Where Temple's bound loses for ¹Σ⁺, ³Σ⁺ and ³Π in Li₃He⁹⁺ (line with spacings R, 2R and R, R = 1 bohr)

Two electrons move in the continuum around fixed nuclei: Li(1), Li(2), He and Li(3) lie on a line in that order, with spacings R, 2R and R, where R = 1. In atomic units Ĥ = h₁ + h₂ + 1/r₁₂, with h = −∇²/2 − 3/r_Li(1) − 3/r_Li(2) − 2/r_He − 3/r_Li(3). Energies omit the nuclear repulsion, 6/1 + 9/1 + 6/2 + 6/3 + 9/3 + 9/4 = 25.25. The point group is C∞v, of whose rotations about the z axis only multiples of 45° are used to sort the states. In each of the sectors ¹Σ⁺ (totally symmetric), ³Σ⁺ and ³Π (transforming like x), the levels are E₀ ≤ E₁ ≤ …, with each multiplet counted once. How is a trial function's residual spread over kinetic energy, and what does weighting it gain?

Bounds are rounded outwards (lower ones and ρ down, upper ones up), and gaps and percentages come from the printed numbers. Gaps, w and w·m are rounded up, and shares of ‖r‖² down.

Certified lower bounds on the levels of h include −9.950 (1σ), −8.561 (2σ), −8.046 (3σ), −5.192 (1π), −4.573 (2π) and −3.814 (3π). Their sums bound the levels of Ĥ, as the repulsion is positive. Bazley's projection, 1/r₁₂ ≥ (Q r₁₂ Q)⁻¹ with Q spanned by the pairs of 29 orbitals, restores part of it:

sector | some low configurations without repulsion | Bazley's E₀ ≥ | Bazley's E₁ ≥
¹Σ⁺ | (1σ)² −19.900, 1σ 2σ −18.511, 1σ 3σ −17.996 | −18.522 | −18.183
³Σ⁺ | 1σ 2σ −18.511, 1σ 3σ −17.996, 2σ 3σ −16.607 | −18.183 | −17.093
³Π | 1σ 1π −15.142, 1σ 2π −14.523, 1σ 3π −13.764 | −14.371 | −14.088

For a normalized ψ of K symmetrized correlated Gaussians, λ = ⟨Ĥ⟩ is an upper bound and r = (Ĥ − λ)ψ is the residual. If λ < ρ ≤ E₁, then (Ĥ − E₀)(Ĥ − ρ) ≥ 0, which gives Temple's E₀ ≥ λ − ‖r‖²/(ρ − λ). Even with half its kinetic energy, h is certified to stay above −18.1. So with T the electrons' kinetic energy and any s > 0, Ĥ + c ≥ (T + s)/2 for c = 36.2 + s/2. Dividing the product by Ĥ + c discounts the residual's short wavelengths, and gives the weighted bound E₀ ≥ λ − μ(ρ + c)/(ρ − λ) for a certified μ ≥ 2⟨r|(T + s)⁻¹|r⟩. Both norms are rounded up far enough to cover the rounding of λ.

Both norms come from m(t) = ⟨r|exp(−tT)|r⟩, in which kinetic energies above about 1/t are damped: ‖r‖² = m(0), and μ must be at least 2∫exp(−st)m(t)dt over t > 0. That integrand is convex, so trapezoids overestimate it, and any μ ≥ Σ w·m will do. The weight w is exp(−st) times the lengths of the intervals beside t, with 2/s for the unbounded one. Each sector's first table has m for several bases, and that sum for the largest, all rounded up. Its second compares some smaller bases' gaps with their error, estimated by the height δ of their λ above the best one.

¹Σ⁺ has ρ = −18.183, s = 10 and c = 41.2:

t | m, K = 16 | m, K = 64 | m, K = 256 | w | w·m
0 | 15.5 | 4.69 | 0.819 | 1.00×10⁻⁶ | 8.19×10⁻⁷
1×10⁻⁶ | not computed | not computed | 0.144 | 5.00×10⁻⁶ | 7.20×10⁻⁷
5×10⁻⁶ | not computed | not computed | 0.0486 | 1.90×10⁻⁵ | 9.24×10⁻⁷
2×10⁻⁵ | not computed | 1.23 | 0.0186 | 9.50×10⁻⁵ | 1.77×10⁻⁶
0.0001 | 6.39 | 0.478 | 0.00538 | 0.000480 | 2.59×10⁻⁶
0.0005 | 2.58 | 0.161 | 0.00156 | 0.00190 | 2.97×10⁻⁶
0.002 | 1.09 | 0.0509 | 0.000521 | 0.00932 | 4.86×10⁻⁶
0.01 | 0.285 | 0.0120 | 0.000124 | 0.0435 | 5.40×10⁻⁶
0.05 | 0.0462 | 0.00188 | 1.61×10⁻⁵ | 0.116 | 1.87×10⁻⁶
0.2 | 0.00613 | 0.000264 | 1.66×10⁻⁶ | 0.0474 | 7.87×10⁻⁸

The sum is at most 2.21×10⁻⁵. With μ = 2.21×10⁻⁵ and λ = −18.36162 the gap is 2.21×10⁻⁵·23.017/0.17862 ≤ 0.00285, against Temple's 0.819/0.17862 ≤ 4.59. So E₀ ∈ [−18.36447, −18.36162].

K | λ | δ | ‖r‖² | μ | Temple gap/δ | weighted gap/δ
8 | −18.278 | 0.0836 | 28.3 | 0.158 | 3563 | 458
16 | −18.342 | 0.0196 | 15.5 | 0.0377 | 4974 | 278

³Σ⁺ has ρ = −17.093, s = 10 and c = 41.2:

t | m, K = 16 | m, K = 64 | m, K = 256 | w | w·m
0 | 24.1 | 6.09 | 0.872 | 1.00×10⁻⁶ | 8.72×10⁻⁷
1×10⁻⁶ | not computed | not computed | 0.179 | 5.00×10⁻⁶ | 8.95×10⁻⁷
5×10⁻⁶ | not computed | not computed | 0.0614 | 1.90×10⁻⁵ | 1.17×10⁻⁶
2×10⁻⁵ | not computed | 2.06 | 0.0223 | 9.50×10⁻⁵ | 2.12×10⁻⁶
0.0001 | not computed | 0.668 | 0.00633 | 0.000480 | 3.04×10⁻⁶
0.0005 | 7.45 | 0.193 | 0.00182 | 0.00190 | 3.46×10⁻⁶
0.002 | 2.73 | 0.0626 | 0.000574 | 0.00932 | 5.35×10⁻⁶
0.01 | 0.724 | 0.0145 | 0.000128 | 0.0435 | 5.57×10⁻⁶
0.05 | 0.146 | 0.00262 | 1.61×10⁻⁵ | 0.116 | 1.87×10⁻⁶
0.2 | 0.0265 | 0.000334 | 1.87×10⁻⁶ | 0.0474 | 8.87×10⁻⁸

The sum is at most 2.45×10⁻⁵. With μ = 2.45×10⁻⁵ and λ = −18.129681 the gap is 2.45×10⁻⁵·24.107/1.036681 ≤ 0.000570, against Temple's 0.872/1.036681 ≤ 0.842. So E₀ ∈ [−18.130251, −18.129681].

K | λ | δ | ‖r‖² | μ | Temple gap/δ | weighted gap/δ
4 | −17.639 | 0.491 | 44.9 | 0.711 | 167 | 64
8 | −17.916 | 0.214 | 32.4 | 0.290 | 184 | 40
16 | −18.077 | 0.0527 | 24.1 | 0.102 | 465 | 47
64 | −18.1284 | 0.00128 | 6.09 | 0.00254 | 4595 | 46

³Π has ρ = −14.088, s = 10 and c = 41.2 (its Gaussians also reach ³Φ, which Bazley's bound puts above −12.830):

t | m, K = 16 | m, K = 64 | m, K = 256 | w | w·m
0 | 13.0 | 4.03 | 0.763 | 2.00×10⁻⁵ | 1.53×10⁻⁵
2×10⁻⁵ | not computed | not computed | 0.0426 | 0.000100 | 4.26×10⁻⁶
0.0001 | not computed | 0.740 | 0.0174 | 0.000480 | 8.36×10⁻⁶
0.0005 | 4.29 | 0.233 | 0.00713 | 0.00190 | 1.36×10⁻⁵
0.002 | 1.68 | 0.0906 | 0.00344 | 0.00932 | 3.21×10⁻⁵
0.01 | 0.493 | 0.0266 | 0.00126 | 0.0435 | 5.49×10⁻⁵
0.05 | 0.128 | 0.00483 | 0.000273 | 0.116 | 3.17×10⁻⁵
0.2 | 0.0194 | 0.000619 | 3.61×10⁻⁵ | 0.0474 | 1.72×10⁻⁶

The sum is at most 0.000162. With μ = 0.000162 and λ = −14.3229 the gap is 0.000162·27.112/0.2349 ≤ 0.0187, against Temple's 0.763/0.2349 ≤ 3.25. So E₀ ∈ [−14.3416, −14.3229].

K | λ | δ | ‖r‖² | μ | Temple gap/δ | weighted gap/δ
8 | −14.195 | 0.128 | 16.9 | 0.123 | 1234 | 243
16 | −14.274 | 0.0489 | 13.0 | 0.0676 | 1429 | 202

At most 2.72 m(t) of ‖r‖² can lie at kinetic energies T < 1/t, so the rest lies higher. That share is shown for the largest basis, using a lower bound on its ‖r‖². The table also gives the factors by which the error and the two norms fall as K grows, and the enclosure's width relative to the ionization energy (the ion's ground energy, from a separate trial function, less this level's upper bound: −9.927 + 18.361 = 8.434 for ¹Σ⁺, −9.927 + 18.129 = 8.202 for ³Σ⁺, −9.927 + 14.322 = 4.395 for ³Π).

sector | share of ‖r‖² | K | δ falls by | μ by | ‖r‖² by | width | seconds for the largest basis
¹Σ⁺ | 1 − 2.72·0.0486/0.818 ≥ 83% at T > 200000 | 8 → 16 | 4.3 | 4.2 | 1.8 | 0.034% | 23
³Σ⁺ | 1 − 2.72·0.0614/0.871 ≥ 80% at T > 200000 | 8 → 64 | 167 | 114 | 5.3 | 0.0069% | 23
³Π | 1 − 2.72·0.0426/0.761 ≥ 84% at T > 50000 | 8 → 16 | 2.6 | 1.8 | 1.3 | 0.43% | 41